Making a bootstrap see the offset charge of three capacitively coupled Josephson junctions

Superconducting islands 1, 2 and 3 and the ground, 0, are joined by the junctions 1–2, 1–3 and 3–0 (area 0.5). A junction of the default area, 1, has capacitance C and Josephson energy 1, in units of e²/2C. A further capacitance C joins each of 1–0, 2–0 and 3–0. H = 4(n − g)ᵀc⁻¹(n − g) + V, where c is the capacitance matrix in units of C, nⱼ = −i ∂/∂φⱼ counts Cooper pairs, with no cut-off, the offset charges are g = (0.1, 0.75, 0), and
  V = −0.5 cos φ₃ − cos(φ₁ − φ₃) − cos(φ₁ − φ₂).
Bound the ground energy E₀.

Bounds, including those on the charging energy, ε and the shift, are rounded outwards (lower ones down, upper ones up). Gaps and percentages come from the printed numbers.

Here c = [3, −1, −1; −1, 2, 0; −1, 0, 2.5], so the charging energy at g = 0 is (40n₁² + 40n₁n₂ + 32n₁n₃ + 52n₂² + 16n₂n₃ + 40n₃²)/21. With the offsets it is (800n₁² + 800n₁n₂ + 640n₁n₃ + 1040n₂² + 320n₂n₃ + 800n₃² − 760n₁ − 1640n₂ − 304n₃ + 653)/420. With uⱼ = exp(iφⱼ), n − g has the same commutators as n, so squares alone can't prove more than the ground energy at g = 0. But charges are integers, which makes each of these products P nonnegative:
  n₁(n₁ − 1), n₂(n₂ − 1), n₃(n₃ − 1), (n₁ + n₂)(n₁ + n₂ − 1), (n₁ + n₃)(n₁ + n₃ − 1), (n₂ + n₃)(n₂ + n₃ − 1), (n₁ − n₃)(n₁ − n₃ − 1), (n₁ − n₂)(n₁ − n₂ + 1), (n₂ − n₃)(n₂ − n₃ − 1), (n₁ + n₂ + n₃)(n₁ + n₂ + n₃ − 1)

Subtracting
  0.6n₂(n₂ − 1)
leaves the charging energy (800n₁² + 800n₁n₂ + 640n₁n₃ + 788n₂² + 320n₂n₃ + 800n₃² − 760n₁ − 1388n₂ − 304n₃ + 653)/420, which is at least 0.0964 for all real n. Its offset can only raise the energy, so E₀ ≥ 0.0964 + min ε, where ε is the local energy of any exp F under (200n₁² + 200n₁n₂ + 160n₁n₃ + 197n₂² + 80n₂n₃ + 200n₃²)/105 + V. Take
  F = 0.21 cos φ₃ + 0.26 cos(φ₁ − φ₃) + 0.39 cos(φ₁ − φ₂)
  ∂₁F = −0.26 sin(φ₁ − φ₃) − 0.39 sin(φ₁ − φ₂)
  ∂₂F = 0.39 sin(φ₁ − φ₂)
  ∂₃F = −0.21 sin φ₃ + 0.26 sin(φ₁ − φ₃)
  ε = (−183359 − 43680 cos φ₁ − 70000 cos φ₃ − 284000 cos(φ₁ − φ₃) − 187800 cos(φ₁ − φ₂) − 40560 cos(φ₂ − φ₃) + 29400 cos 2φ₃ + 43680 cos(φ₁ − 2φ₃) + 21840 cos(φ₁ − φ₂ + φ₃) − 21840 cos(φ₁ − φ₂ − φ₃) + 54080 cos(2φ₁ − 2φ₃) + 40560 cos(2φ₁ − φ₂ − φ₃) + 99879 cos(2φ₁ − 2φ₂))/700000
A sum of squares proves ε ≥ −0.93, so E₀ ≥ −0.8336. On the charge states (−1, 1, 1), (−1, 2, 0), (0, 1, −1), (0, 1, 0), (1, 0, 0), (1, 1, −1),
  H = [989/420, 0, 0, −0.5, 0, 0; 0, 1493/420, 0, −0.5, 0, 0; 0, 0, 279/140, −0.25, 0, 0; −0.5, −0.5, −0.25, 53/420, −0.5, −0.5; 0, 0, 0, −0.5, 1.65, 0; 0, 0, 0, −0.5, 0, 1037/420],
and the vector (0.19, 0.13, 0.11, 1, 0.26, 0.18) gives E₀ ≤ −0.28.

Level L imposes ⟨O†O⟩ ≥ 0 on products of up to L of V's exponentials, or up to L − 1 and one charge, and ⟨O†PO⟩ ≥ 0 on products of up to L − 1. The duals are checked exactly. The gap is the distance to the best upper bound, relative to the shift E₀(g) − E₀(0) ≈ 0.0977.

L | free moments | lower bound without P | with P | gap | seconds
1 | 30 | −0.747 | −0.707 | 3.5 | 0.07
2 | 238 | −0.47683 | −0.38564 | 0.22 | 3

A trial state with all |nⱼ| ≤ 9 gives E₀ ≤ −0.364. At g = 0, the last bound without P and a similar trial state put E₀(0) in [−0.47683, −0.46241], so the shift lies in [0.0767, 0.1129]. At level 2 the heaviest term with P is about 0.85 O†PO, with P = n₂(n₂ − 1) and O ≈ 1 − 0.1u₃ + 0.1u₃⁻¹ − 0.1u₁u₃⁻¹ − 0.1u₁⁻¹u₂ + 0.1u₁⁻¹u₃, rounded to tenths and without any smaller terms.

kept at level 2 (selected cases) | lower bound | part of the full gain
no P | −0.47683 | 0%
only ⟨P⟩ ≥ 0 | −0.43515 | 45.7%
only single islands' P | −0.39048 | 94.7%
only P = n₁(n₁ − 1) | −0.47232 | 4.9%
only P = n₂(n₂ − 1) | −0.39048 | 94.7%
only P = n₃(n₃ − 1) | −0.47683 | 0%
only P = (n₁ + n₂)(n₁ + n₂ − 1) | −0.45687 | 21.9%
only P = (n₁ + n₃)(n₁ + n₃ − 1) | −0.47082 | 6.6%
only P = (n₂ + n₃)(n₂ + n₃ − 1) | −0.45344 | 25.6%
only P = (n₁ + n₂ + n₃)(n₁ + n₂ + n₃ − 1) | −0.45558 | 23.3%
everything | −0.38564 | 100%

The last optimum without P has ⟨n⟩ = g, and its least ⟨P⟩ is ⟨n₂(n₂ − 1)⟩ = −0.11, which no integer charge allows.

As the first offset varies, with the products P shifted to follow it:

g₁ | E₀, from level 2 and a trial state
0 | [−0.356, −0.332]
0.2 | [−0.390, −0.368]
0.4 | [−0.318, −0.291]
0.6 | [−0.177, −0.140]
0.8 | [−0.226, −0.190]